Exactly solvable pieces for the spin-1 Heisenberg model on the stacked J₁–J₂ square lattice, J = (−3/4, 1/3, 1)

Spins 1 sit on the infinite stacked J₁–J₂ square lattice (identical layers directly above each other). Its 3D cell has one site (A), and A(1,0,0) is A shifted by (1,0,0) cells. Each cell's five bonds form three symmetry classes:
class 1, J₁ = −3/4: A–A(1,0,0), A–A(0,1,0) (in a layer, making sheets)
class 2, J₂ = 1/3: A–A(1,1,0), A–A(1,−1,0) (in a layer, making sheets)
class 3, J₃ = 1: A–A(0,0,1) (between layers, making chains)
H = Σ J Sᵢ·Sⱼ counts each bond once, with ħ = 1. Bound the ground-state energy per site, e.

Decimal bounds are rounded outwards (lower ones down, upper ones up). Gaps and percentages come from the printed numbers.

Let cₖ be the mean of ⟨S·S⟩ over class k. The classes have 2, 2 and 1 bonds per site, so e = −(3/2)c₁ + (2/3)c₂ + c₃. An operator inequality on a small piece, averaged over its symmetry copies, constrains c₁, c₂ and c₃ in any state. Minimizing e under such constraints gives a lower bound. A piece's sites are numbered as listed, and a sum of spins shares its letter with its quantum number.

Single bonds allow −2 ≤ c₁, c₂, c₃ ≤ 1, so e ≥ −29/6, with the optimum c = (1, −2, −2).

Stars.
(a) On the three-arm star {A, A(0,0,1), A(0,0,−1), A(1,1,0)}, K = S₂+S₃+S₄ and T = S₁+K give S₁·K = (1/2)T(T+1) − (1/2)K(K+1) − 1, with minimum −4 at (K, T) = (3, 2) (next −3 at (2, 1), then −2 at (1, 0)). Its bonds 1–4 (class 2) and 1–2, 1–3 (class 3) give c₂ + 2c₃ ≥ −4, which the last optimum's −6 violates.
(b) On the four-arm star {A, A(0,0,1), A(0,0,−1), A(1,1,0), A(1,−1,0)}, K = S₂+S₃+S₄+S₅ and T = S₁+K give S₁·K = (1/2)T(T+1) − (1/2)K(K+1) − 1, with minimum −5 at (K, T) = (4, 3) (next −4 at (3, 2), then −3 at (2, 1)). Its bonds 1–4, 1–5 (class 2) and 1–2, 1–3 (class 3) give 2c₂ + 2c₃ ≥ −5, which the last optimum's −8 violates.
By c₁ ≤ 1, (a) and (b), e = (3/2)(−c₁) + (1/3)(c₂ + 2c₃) + (1/6)(2c₂ + 2c₃) ≥ −3/2 − 4/3 − 5/6 = −11/3, now at c = (1, −1, −3/2).

Simplices gain nothing, as c = (1, −1, −3/2) still satisfies the one inequality kept for these pieces: 4c₁ + 2c₂ ≥ −4, from equal weights on the tetrahedron {A, A(1,0,0), A(0,−1,0), A(1,−1,0)}.

Complete multipartite pieces.
(c) On the square {A, A(1,1,1), A(0,0,1), A(1,1,0)} (opposite corners first), K = S₁+S₂, L = S₃+S₄ and T = K+L give K·L = (1/2)T(T+1) − (1/2)L(L+1) − (1/2)K(K+1), with minimum −6 at (K, L, T) = (2, 2, 0) (next −5 at (2, 2, 1)). Its bonds 1–4, 2–3 (class 2) and 1–3, 2–4 (class 3) give 2c₂ + 2c₃ ≥ −6, which the last optimum's −5 satisfies.
They gain nothing, as c = (1, −1, −3/2) still satisfies all 6 inequalities kept for these pieces. The others aren't listed here.

Pieces with weighted inner bonds.
(d) On the tetrahedron {A, A(1,1,0), A(1,0,0), A(0,1,0)}, K = S₁+S₂, L = S₃+S₄ and T = K+L give −3K·L + 2S₃·S₄ + 2S₁·S₂ = −(3/2)T(T+1) + (5/2)L(L+1) + (5/2)K(K+1) − 8, with minimum −8 at (K, L, T) = (0, 0, 0) and (2, 2, 4) (next −7 at (1, 1, 2)). Its bonds 1–3, 1–4, 2–3, 2–4 (class 1) and 1–2, 3–4 (class 2), counted with their weights, give −12c₁ + 4c₂ ≥ −8, which the last optimum's −16 violates.
The new optimum also rests on a piece of an earlier kind.
(e) On the two-arm star {A, A(0,0,1), A(0,0,−1)}, K = S₂+S₃ and T = S₁+K give S₁·K = (1/2)T(T+1) − (1/2)K(K+1) − 1, with minimum −3 at (K, T) = (2, 1) (next −2 at (1, 0), then −1 at (1, 1) and (2, 2)). Its two bonds of class 3 give 2c₃ ≥ −3, which the last optimum's −3 just meets.
By (e), (a) and (d), e = (1/3)(2c₃) + (1/6)(c₂ + 2c₃) + (1/8)(−12c₁ + 4c₂) ≥ −1 − 2/3 − 1 = −8/3, now at c = (1/3, −1, −3/2).

Trial states give upper bounds.
Put A up, reversing with each step along the third axis. Then 0 of 2, 0 of 2 and 1 of 1 bonds are antiparallel, so c = (1, 1, −1) and e ≤ −11/6 < −1.8333.
On each antiparallel bond, with i up and j down, now apply exp(−2iθ SˣᵢSʸⱼ), and write s = sin θ, u = cos θ. These gates commute, and a partner of spin S shortens a site's mean spin by u^(2S). Summing 2S over a site's partners gives m = 4. With g = uᵐ⁻¹, a gated bond's ⟨S·S⟩ is multiplied by gᵢgⱼ + s(gᵢ + gⱼ), and any other's by u^(2S) for each partner that its ends don't share:
  c₁ = u⁸
  c₂ = u⁸
  c₃ = −u⁶ − 2su³
At s = 0.15, c ≈ (0.9130, 0.9130, −1.2239) and e ≤ −1.9847.

Each row keeps the pieces above it, except in the last column. Gaps run from the exact fractions above to the −1.9847 of the gated state, relative to its magnitude.
pieces added | inequalities kept for these pieces (the strongest for each left side) | e ≥ | gap | e ≥ from these and single bonds
single bonds | 6 | −4.8334 | 144% | −4.8334
stars | 21 | −3.6667 | 85% | −3.6667
simplices | 1 | −3.6667 | 85% | −4.8334
complete multipartite pieces | 6 | −3.6667 | 85% | −4.1667
pieces with weighted inner bonds | 110 | −2.6667 | 34% | −3.1667
The last column also rests on:
  3c₁ + 2c₂ + 4c₃ ≥ −9, from weights 2 (1–2, 1–3, 1–4, 1–5) and 1 (4–5) on the 5-site piece {A, A(0,0,1), A(0,0,−1), A(1,0,0), A(1,1,0)}
  for complete multipartite pieces, e = (3/2)(−c₁) + (1/3)c₃ + (1/3)(2c₂ + 2c₃) ≥ −3/2 − 2/3 − 2 = −25/6
  for pieces with weighted inner bonds, e = (7/9)c₃ + (5/36)(−12c₁ + 4c₂) + (1/18)(3c₁ + 2c₂ + 4c₃) ≥ −14/9 − 10/9 − 1/2 = −19/6
Of the inequalities kept in all rows together, 131 aren't printed above, as no bound in the table needs them.

So −2.6667 ≤ e ≤ −1.9847. The gated state leaves slack 0.5522 in (e), 2.4652 in (a) and 0.6960 in (d). Multiplied by 1/3, 1/6 and 1/8, that is 27%, 60% and 13% of the gap of 0.6820. With e ≤ −1.9847, single bonds and the lettered inequalities force c₁ ≥ −0.122; c₂ ≥ −1.819; −1.500 ≤ c₃ ≤ −0.681.

Varying J₁ alone needs no new inequality. The bound is then a broken line:
J₁ | optimal c | e ≥
−2 to −1 | (1, 1, −3/2) | −5/6 + 2J₁
−1 to 0 | (1/3, −1, −3/2) | −13/6 + (2/3)J₁